BeHe₃⁹⁺ as a trapezoid: a two-sided bound from Temple's inequality, with the next level bounded by Sturmians

An electron moves around these fixed nuclei, with positions (x, y, z) in bohr:
  1: charge 4 at (−0.044, 0.051, 0)
  2: charge 2 at (−0.044, −0.229, 0)
  3: charge 2 at (0.2, 0.191, 0)
  4: charge 2 at (0.2, −0.369, 0)
E is the ground-state energy. In atomic units, without the constant repulsion between the nuclei, H = −∇²/2 + V, where V is the sum over the nuclei of −(charge)/(distance from the nucleus). Write Δ for ∇².
A variational calculation with many Gaussians gives E ≈ −25.031 (computed). It guides the search, but the proof does not rely on it. The task is to bound E from both sides, without a basis set. Proved bounds are rounded outwards at each step, and the window comes from the printed bounds.

Let E₁ be the next level among states that are even in z, as the lowest one is. On these states (H − E)(H − E₁) ≥ 0, as no level lies between. For a trial state with mean ⟨H⟩ < E₁ and variance σ² = ⟨H²⟩ − ⟨H⟩², that gives
  ⟨H⟩ − σ²/(E₁ − ⟨H⟩) ≤ E ≤ ⟨H⟩ (Temple's inequality).
E₁ may be replaced by a proved lower bound that is still above ⟨H⟩, but not by a variational estimate, which is too high. So first bound E₁ from below.

Let T = (k² − ∇²)/2. By the Birman–Schwinger principle, H has as many levels below −k²/2 as −kT⁻¹V has eigenvalues above k. For one nucleus of charge Z, that operator's eigenvalues are Z/n, and its eigenfunctions are the Sturmians of shell n, which are hydrogen-like orbitals that all have the exponent k. Keep the shells n ≤ N on each nucleus, and raise its other eigenvalues to Z/(N + 1). In the inner product ⟨f|T|g⟩, that gives
  −kT⁻¹V ≤ C + F,
where the number C is the sum of Z/(N + 1) over the nuclei, and F is the sum of Z(1/n − 1/(N + 1)) times the projection on each shell that is kept. F has finite rank, so its eigenvalues are those of a small matrix of the Sturmians' overlaps. These are polynomials times exponentials, such as (1 + kR) exp(−kR) for two 1s Sturmians a distance R apart. If C plus F's second largest eigenvalue on these states is at most k, then E₁ ≥ −k²/2. Here are the smallest such k, rounded up, as shells are added:
  N | size of the matrix | C | k | F's two largest eigenvalues | −k²/2, rounded down
  1 | 4 | 5.000 | 6.11 | 2.794, 1.110 | −18.7
  2 | 16 | 3.333 | 5.37 | 4.435, 2.028 | −14.5
  3 | 40 | 2.500 | 5.25 | 5.274, 2.743 | −13.8
At k = 5.25, the condition was verified in interval arithmetic, which proves E₁ ≥ −13.8.

Terms that are alike share a coefficient, and are written as sums:
  Σ is over all the nuclei
  Σ_A is over nucleus 1
  Σ_B is over nucleus 2
  Σ_C is over nucleus 3
  Σ_K is over the pair (1, 2), 0.28 apart
  Σ_L is over the pair (1, 3), 0.28 apart
  Σ_M is over the pair (2, 4), 0.28 apart
  Σ_N is over the pair (3, 4), 0.56 apart
Inside a sum, a is the electron's distance from the first nucleus and b from the second. So |∇a| = 1 and Δa = 2/a, and c = ∇a·∇b is the cosine of the angle between the directions to the two nuclei. Also r² = x² + y² + z².

Now take ψ = P, with P a combination of Slater-like functions, so that Hψ = VP − ΔP/2. The variance is the mean square of Hψ/ψ − ⟨H⟩, the deviation of the local energy. The tables of regions show where that is large, but do not steer the search. Each round scans a fixed list of functions, with exponents and constants sized from the variational calculation, skipping any that are nearly combinations of those in use. Of the candidates that do not raise ⟨H⟩ too far, it keeps the one that gives the least σ². The others shown are sampled afterwards, favouring a low σ² or ⟨H⟩ but leaving out near-ties with the one kept. These rounds are only computed, and the last state is then treated rigorously.

Using the computed E, draw an exponent at random near 0.9√(−2E), and round it. Start with equal orbitals on all the nuclei, P = Σ(exp(−6.3a)).
Then ⟨H⟩ ≈ −23.2 and σ² ≈ 180. Temple's correction is about 180/9.4 ≈ 19.

Round 1. The variance comes from these regions:
  region | probability | share of σ² | mean deviation there
  within 0.1 of nucleus 1 | 4% | 2% | −7
  within 0.1 of nucleus 2 | 3% | 21% | 18
  within 0.1 of nucleus 3 | 3% | 29% | 29
  within 0.1 of nucleus 4 | 3% | 32% | 32
  in between | 84% | 16% | −2
  over 0.5 from every nucleus | 3% | under 0.5% | −0.8
Some of the candidates have these Laplacians:
  f = Σ_M(ab exp(−5a − 5b)), Δf = Σ_M((2a/b + 2b/a − 10a(2 + c) − 10b(2 + c) + 2c + 50ab(1 + c)) exp(−5a − 5b)).
  f = exp(−10√(0.2 + r²)), Δf = (100r²/(0.2 + r²) + 10r²/((0.2 + r²)√(0.2 + r²)) − 30/√(0.2 + r²)) exp(−10√(0.2 + r²)).
  f = Σ_B(exp(−6.3a)/(1 + a)), Δf = Σ_B((−12.6/(a(1 + a)) + 39.69/(1 + a) − 2/(a(1 + a)²) + 12.6/(1 + a)² + 2/(1 + a)³) exp(−6.3a)).
  f = Σ_M(exp(−10a − 10b)), Δf = Σ_M((−20/a − 20/b + 200 + 200c) exp(−10a − 10b)).
  f = Σ_K(ab exp(−10a − 10b)), Δf = Σ_K((2a/b + 2b/a − 20a(2 + c) − 20b(2 + c) + 2c + 200ab(1 + c)) exp(−10a − 10b)).
  f = Σ_N((a² − b²) exp(−10a)), Δf = Σ_N((−60a + 20b²/a + 100a² − 100b² + 40bc) exp(−10a)).
  f = Σ_N(ab exp(−5a − 5b)), Δf = Σ_N((2a/b + 2b/a − 10a(2 + c) − 10b(2 + c) + 2c + 50ab(1 + c)) exp(−5a − 5b)).
With the coefficients that minimize σ² for each of the 90 candidates, the results include:
  function | its coefficient | ⟨H⟩ | σ²
  Σ_M(ab exp(−5a − 5b)) | 60 | −23.05 | 60.3
  exp(−10√(0.2 + r²)) | 140 | −24.73 | 48.0
  Σ_B(exp(−6.3a)/(1 + a)) | −0.24 | −23.13 | 175
  Σ_M(exp(−10a − 10b)) | −4.4 | −23.42 | 136
  Σ_K(ab exp(−10a − 10b)) | 180 | −23.49 | 143
  Σ_N((a² − b²) exp(−10a)) | 1.6 | −23.46 | 131
  Σ_N(ab exp(−5a − 5b)) | 120 | −23.42 | 42.1
Keep Σ_N(ab exp(−5a − 5b)). Rounded, P = Σ(exp(−6.3a)) + 120 Σ_N(ab exp(−5a − 5b)).
Then ⟨H⟩ ≈ −23.4 and σ² ≈ 42. Temple's correction is about 42/9.6 ≈ 4.4.

Round 2. The variance comes from these regions:
  region | probability | share of σ² | mean deviation there
  within 0.1 of nucleus 1 | 3% | 18% | −16
  within 0.1 of nucleus 2 | 2% | 21% | 9
  within 0.1 of nucleus 3 | 2% | 3% | within ±0.5
  within 0.1 of nucleus 4 | 2% | 3% | 3
  in between | 87% | 55% | within ±0.5
  over 0.5 from every nucleus | 4% | under 0.5% | −0.1
Some of the candidates have these Laplacians:
  f = Σ_K(exp(−1.26a − 5.04b)), Δf = Σ_K((−2.52/a − 10.08/b + 1.5876(17 + 8c)) exp(−1.26a − 5.04b)).
  f = Σ_L(b exp(−6.3a)), Δf = Σ_L((2/b − 12.6b/a + 39.69b − 12.6c) exp(−6.3a)).
  f = Σ_C(exp(−10a)), Δf = Σ_C((100 − 20/a) exp(−10a)).
  f = Σ_L((b² − a²) exp(−20b)), Δf = Σ_L((40a²/b − 120b − 400a² + 80ac + 400b²) exp(−20b)).
  f = Σ_K(exp(−6.3a)/(1 + b)), Δf = Σ_K((−12.6/(a(1 + b)) + 39.69/(1 + b) − 2/(b(1 + b)²) + 12.6c/(1 + b)² + 2/(1 + b)³) exp(−6.3a)).
With the coefficients that minimize σ² for each of the 89 candidates, the results include:
  function | its coefficient | ⟨H⟩ | σ²
  Σ_M(ab exp(−5a − 5b)) | 27 | −23.38 | 35.2
  Σ_K(exp(−1.26a − 5.04b)) | −0.52 | −23.20 | 39.4
  Σ_L(b exp(−6.3a)) | 3.1 | −24.10 | 30.8
  Σ_C(exp(−10a)) | no gain (meaning under about 1%)
  Σ_L((b² − a²) exp(−20b)) | no gain
  Σ_K(exp(−6.3a)/(1 + b)) | 1.9 | −24.43 | 23.9
Keep Σ_K(exp(−6.3a)/(1 + b)). Rounded, P = Σ(exp(−6.3a)) + 120 Σ_N(ab exp(−5a − 5b)) + 2 Σ_K(exp(−6.3a)/(1 + b)).
Then ⟨H⟩ ≈ −24.5 and σ² ≈ 24. Temple's correction is about 24/11 ≈ 2.2.

Round 3. The variance comes from these regions:
  region | probability | share of σ² | mean deviation there
  within 0.1 of nucleus 1 | 5% | 20% | 2
  within 0.1 of nucleus 2 | 3% | 16% | 5
  within 0.1 of nucleus 3 | 2% | 6% | −4
  within 0.1 of nucleus 4 | 1% | 3% | 2
  in between | 86% | 54% | −0.2
  over 0.5 from every nucleus | 3% | 1% | 0.3
Some of the candidates have these Laplacians:
  f = Σ_A(exp(−6.3a)/(0.3 + a)), Δf = Σ_A((−12.6/(a(0.3 + a)) + 39.69/(0.3 + a) − 2/(a(0.3 + a)²) + 12.6/(0.3 + a)² + 2/(0.3 + a)³) exp(−6.3a)).
  f = r² exp(−6.3√(0.2 + r²)), Δf = (6 + 39.69r⁴/(0.2 + r²) + 6.3r⁴/((0.2 + r²)√(0.2 + r²)) − 44.1r²/√(0.2 + r²)) exp(−6.3√(0.2 + r²)).
With the coefficients that minimize σ² for each of the 88 candidates, the results include:
  function | its coefficient | ⟨H⟩ | σ²
  Σ_A(exp(−6.3a)/(0.3 + a)) | −0.74 | −24.88 | 10.6
  exp(−10√(0.2 + r²)) | 130 | −24.98 | 3.75
  r² exp(−6.3√(0.2 + r²)) | no gain
Keep exp(−10√(0.2 + r²)). Rounded, P = Σ(exp(−6.3a)) + 60 Σ_N(ab exp(−5a − 5b)) + 3.4 Σ_K(exp(−6.3a)/(1 + b)) + 130 exp(−10√(0.2 + r²)).
Then ⟨H⟩ ≈ −24.98 and σ² ≈ 3.8. Temple's correction is about 3.8/11 ≈ 0.35.

Round 4. The variance comes from these regions:
  region | probability | share of σ² | mean deviation there
  within 0.1 of nucleus 1 | 6% | 5% | −0.8
  within 0.1 of nucleus 2 | 2% | 6% | −1.3
  within 0.1 of nucleus 3 | 2% | 12% | −4
  within 0.1 of nucleus 4 | 1% | 14% | 3
  in between | 87% | 59% | 0.2
  over 0.5 from every nucleus | 2% | 4% | −2.3
Some of the candidates have these Laplacians:
  f = Σ_A(a² exp(−10a)), Δf = Σ_A((6 − 60a + 100a²) exp(−10a)).
  f = Σ_M((a − b)² exp(−3.15a − 3.15b)), Δf = Σ_M((4(a − b)/a − 6.3(a − b)²/a − 4(a − b)/b − 6.3(a − b)²/b + 4(1 − c) + 19.845(1 + c)(a − b)²) exp(−3.15a − 3.15b)).
  f = Σ_L(exp(−5a − 5b)), Δf = Σ_L((−10/a − 10/b + 50 + 50c) exp(−5a − 5b)).
  f = Σ_M((b² − a²) exp(−10b)), Δf = Σ_M((20a²/b − 60b − 100a² + 40ac + 100b²) exp(−10b)).
With the coefficients that minimize σ² for each of the 87 candidates, the results include:
  function | its coefficient | ⟨H⟩ | σ²
  Σ_A(a² exp(−10a)) | −6.6 | −24.977 | 3.70
  Σ_A(exp(−6.3a)/(0.3 + a)) | no gain
  Σ_M((a − b)² exp(−3.15a − 3.15b)) | −4.9 | −24.991 | 2.64
  Σ_L(exp(−5a − 5b)) | 1.6 | −24.973 | 2.49
  Σ_M((b² − a²) exp(−10b)) | 2.9 | −24.994 | 2.56
Keep Σ_L(exp(−5a − 5b)). Rounded, P = Σ(exp(−6.3a)) + 80 Σ_N(ab exp(−5a − 5b)) + 3.5 Σ_K(exp(−6.3a)/(1 + b)) + 140 exp(−10√(0.2 + r²)) + 1.6 Σ_L(exp(−5a − 5b)).
Then ⟨H⟩ ≈ −24.97 and σ² ≈ 2.5. Temple's correction is about 2.5/11 ≈ 0.23.

Round 5. The variance comes from these regions:
  region | probability | share of σ² | mean deviation there
  within 0.1 of nucleus 1 | 7% | 2% | −0.7
  within 0.1 of nucleus 2 | 2% | 10% | −2.7
  within 0.1 of nucleus 3 | 2% | 3% | −0.3
  within 0.1 of nucleus 4 | 1% | 9% | within ±0.5
  in between | 86% | 69% | 0.2
  over 0.5 from every nucleus | 2% | 7% | −2.5
Some of the candidates have these Laplacians:
  f = Σ_M(a exp(−6.3b)), Δf = Σ_M((2/a − 12.6a/b + 39.69a − 12.6c) exp(−6.3b)).
  f = Σ_M(exp(−3.15a − 3.15b)), Δf = Σ_M((−6.3/a − 6.3/b + 19.845(1 + c)) exp(−3.15a − 3.15b)).
  f = Σ_K(ab exp(−5a − 5b)), Δf = Σ_K((2a/b + 2b/a − 10a(2 + c) − 10b(2 + c) + 2c + 50ab(1 + c)) exp(−5a − 5b)).
  f = Σ_K((a + b) exp(−3.15a − 3.15b)), Δf = Σ_K((2/a − 6.3(a + b)/a + 2/b − 6.3(a + b)/b − 12.6(1 + c) + 19.845(1 + c)(a + b)) exp(−3.15a − 3.15b)).
With the coefficients that minimize σ² for each of the 86 candidates, the results include:
  function | its coefficient | ⟨H⟩ | σ²
  Σ_M(a exp(−6.3b)) | −0.77 | −24.982 | 2.00
  Σ_M(exp(−3.15a − 3.15b)) | 1.4 | −24.988 | 1.80
  Σ_K(ab exp(−5a − 5b)) | 6.3 | −24.977 | 2.45
  Σ_K((a + b) exp(−3.15a − 3.15b)) | 1.5 | −24.991 | 2.20
  Σ_M((b² − a²) exp(−10b)) | 2.3 | −24.990 | 1.95
Keep Σ_M(exp(−3.15a − 3.15b)). Rounded, P = Σ(exp(−6.3a)) + 90 Σ_N(ab exp(−5a − 5b)) + 5 Σ_K(exp(−6.3a)/(1 + b)) + 180 exp(−10√(0.2 + r²)) + 2.6 Σ_L(exp(−5a − 5b)) + 1.4 Σ_M(exp(−3.15a − 3.15b)).
Then ⟨H⟩ ≈ −24.99 and σ² ≈ 1.8. Temple's correction is about 1.8/11 ≈ 0.16.

Round 6. The variance comes from these regions:
  region | probability | share of σ² | mean deviation there
  within 0.1 of nucleus 1 | 7% | 3% | within ±0.05
  within 0.1 of nucleus 2 | 2% | 9% | −2.2
  within 0.1 of nucleus 3 | 2% | 7% | −1.6
  within 0.1 of nucleus 4 | 1% | 9% | 2.0
  in between | 86% | 62% | 0.1
  over 0.5 from every nucleus | 2% | 10% | −2.6
Some of the candidates have these Laplacians:
  f = Σ_M(b² exp(−6.3a)), Δf = Σ_M((6 − 12.6b²/a + 39.69b² − 25.2bc) exp(−6.3a)).
  f = Σ_M((a² − b²) exp(−10a)), Δf = Σ_M((−60a + 20b²/a + 100a² − 100b² + 40bc) exp(−10a)).
  f = Σ_N(a exp(−6.3b)), Δf = Σ_N((2/a − 12.6a/b + 39.69a − 12.6c) exp(−6.3b)).
  f = Σ_N(a² exp(−6.3b)), Δf = Σ_N((6 − 12.6a²/b + 39.69a² − 25.2ac) exp(−6.3b)).
With the coefficients that minimize σ² for each of the 85 candidates, the results include:
  function | its coefficient | ⟨H⟩ | σ²
  Σ_M(b² exp(−6.3a)) | 3.0 | −25.003 | 1.51
  Σ_M((a² − b²) exp(−10a)) | −0.85 | −24.990 | 1.76
  Σ_N(a exp(−6.3b)) | −0.69 | −25.002 | 1.26
  Σ_M((a − b)² exp(−3.15a − 3.15b)) | −2.7 | −24.992 | 1.67
  r² exp(−6.3√(0.2 + r²)) | 14 | −25.002 | 1.47
  Σ_N(a² exp(−6.3b)) | −0.97 | −24.999 | 1.29
Keep Σ_N(a exp(−6.3b)). Rounded, P = Σ(exp(−6.3a)) + 60 Σ_N(ab exp(−5a − 5b)) + 4.5 Σ_K(exp(−6.3a)/(1 + b)) + 170 exp(−10√(0.2 + r²)) + 2 Σ_L(exp(−5a − 5b)) + 1.7 Σ_M(exp(−3.15a − 3.15b)) − 0.7 Σ_N(a exp(−6.3b)).
Then ⟨H⟩ ≈ −25.00 and σ² ≈ 1.3. Temple's correction is about 1.3/11 ≈ 0.12.

Round 7. The variance comes from these regions:
  region | probability | share of σ² | mean deviation there
  within 0.1 of nucleus 1 | 6% | 4% | −0.4
  within 0.1 of nucleus 2 | 3% | 14% | −0.1
  within 0.1 of nucleus 3 | 2% | 4% | −0.3
  within 0.1 of nucleus 4 | 1% | 2% | 0.6
  in between | 86% | 61% | 0.1
  over 0.5 from every nucleus | 2% | 15% | −2.9
Some of the candidates have these Laplacians:
  f = Σ_L(ab exp(−3.15a − 3.15b)), Δf = Σ_L((2a/b + 2b/a − 6.3a(2 + c) − 6.3b(2 + c) + 2c + 19.845ab(1 + c)) exp(−3.15a − 3.15b)).
  f = Σ_K(exp(−3.15a − 3.15b)/(a + b)), Δf = Σ_K((−6.3/(a(a + b)) − 6.3/(b(a + b)) + 19.845(1 + c)/(a + b) − 2/(a(a + b)²) − 2/(b(a + b)²) + 12.6(1 + c)/(a + b)² + 4(1 + c)/(a + b)³) exp(−3.15a − 3.15b)).
  f = x exp(−10√(0.2 + r²)), Δf = (100r²x/(0.2 + r²) + 10r²x/((0.2 + r²)√(0.2 + r²)) − 50x/√(0.2 + r²)) exp(−10√(0.2 + r²)).
With the coefficients that minimize σ² for each of the 84 candidates, the results include:
  function | its coefficient | ⟨H⟩ | σ²
  Σ_L(ab exp(−3.15a − 3.15b)) | 6.9 | −25.019 | 0.816
  Σ_K(exp(−3.15a − 3.15b)/(a + b)) | 0.031 | −25.002 | 1.25
  r² exp(−6.3√(0.2 + r²)) | 16 | −25.020 | 0.798
  Σ_K((a + b) exp(−3.15a − 3.15b)) | 1.7 | −25.017 | 1.00
  x exp(−10√(0.2 + r²)) | no gain
Keep r² exp(−6.3√(0.2 + r²)). Rounded, P = Σ(exp(−6.3a)) + 50 Σ_N(ab exp(−5a − 5b)) + 5 Σ_K(exp(−6.3a)/(1 + b)) + 190 exp(−10√(0.2 + r²)) + 2.3 Σ_L(exp(−5a − 5b)) + 2 Σ_M(exp(−3.15a − 3.15b)) − 0.8 Σ_N(a exp(−6.3b)) + 16r² exp(−6.3√(0.2 + r²)).
Then ⟨H⟩ ≈ −25.020 and σ² ≈ 0.81. Temple's correction is about 0.81/11 ≈ 0.074.
One more round still finds a gain, but only seven rounds were planned, so stop here.

For the last state kept, integration with interval arithmetic on boxes, with separate bounds at the nuclei and far away, gives −25.0251 ≤ ⟨H⟩ ≤ −25.0142 and σ² ≤ 0.817. Temple's correction is at most 0.817/11.2 ≤ 0.0730, which proves −25.0981 ≤ E ≤ −25.0142, a window of 0.084.